The mixture A₂B in a one-dimensional trap, with Gaussian forces

Two bosons A of mass 1 and one particle B of mass 6 move in ℝ, each with p²/2m + ½mx² (ħ = ω = 1). A pair at distance r has V = −4 exp(−r²) for AA and V = 8 exp(−r²) for AB. E is the ground-state energy.

Bounds, including those on the pairs' levels, are rounded outwards (lower ones down, upper ones up). The gap and percentages come from the printed numbers.

The total mass is 2 + 6 = 8. Post's identity makes H − 1/2 a sum of pair terms ½wp² + ½kr² + V, with k = mm′/8 and w = (m + m′)²/(8mm′). Bazley's projection certifies their levels.
pair | number | k | w | √(wk) | first order | level ≥
AA | 1 | 1/8 | 1/2 | 0.2500 | 0.1250 − 2.3094 | −3.0848
AB | 2 | 3/4 | 49/48 | 0.8750 | 0.4375 + 5.4349 | 2.5346
So E ≥ 0.5 − 3.0848 + 2 × 2.5346 = 2.4844.

The internal kinetic energy of A₂ can be reshared, since any normalized mix of pᵢ − P/N, pⱼ − P′/N′ and two species' relative momentum is conjugate to r, with P and P′ their total momenta. A share s from N bosons of total mass M gives like pairs w = 4s/M, and n unlike pairs √w = Σ√(s(N − 1)²/Mn) + √((M + M′)²/8MM′n). A gives 0.69 (was 1/4) to AA and 0.31 (was 3/4) to AB (0.22 s to optimize).
pair | w, rounded down | √(wk) | first order | level ≥
AA | 0.69 × 2 ≥ 1.3800 | 0.4153 | 0.2077 − 1.9239 | −2.5796
AB | [√(0.31 × 1/4) + √(1/3)]² ≥ 0.73228 | 0.74109 | 0.3705 + 5.6737 | 2.3885
Now E ≥ 0.5 − 2.5796 + 2 × 2.3885 = 2.6974.

From above take exp(−½Σar²), with a = 1.3 for AA and 0.076 for AB. A pair has ⟨r²⟩ = (1/2)R and ⟨exp(−r²)⟩ = (1 + R)^(−1/2), where R is its resistance in a network of conductances a. Modes within A have stiffness 2 × 1.3 + 1 × 0.076 = 2.676. Energies are rounded up.
pair | R | (1/4)a(1/m + 1/m′) | (1/4)kR | ⟨V⟩ | all such pairs
AA | 2/2.676 ≈ 0.7474 | 0.6500 | 0.0234 | −3.0259 | −2.3525
AB | (1/2)/2.676 + 1/0.1520 ≈ 6.7658 | 0.0222 | 1.2686 | 2.8708 | 8.3232
With the centre of mass, E ≤ 6.4707.

So 2.6974 ≤ E ≤ 6.4707. The gap 3.7733 is 43% of the trial state's Σ|⟨V⟩| = 8.77, and resharing closed 5% of Post's. Gaussians of the unrounded widths overshoot the reshared levels by totals of 0.0387 for AA and 3.5559 for AB, leaving 0.1787 for the trial state's extra kinetic energy and rounding. Repulsion wins, as E is above the free 1.5.

Changing only AB gives:
V for AB | A's share to AB | Post | reshared | upper
−8 exp(−r²) | 0.56 | −14.814 | −14.755 | −14.740
4 exp(−r²) | 0.23 | 1.619 | 1.922 | 3.289
16 exp(−r²) | 0.36 | 3.243 | 3.419 | 11.544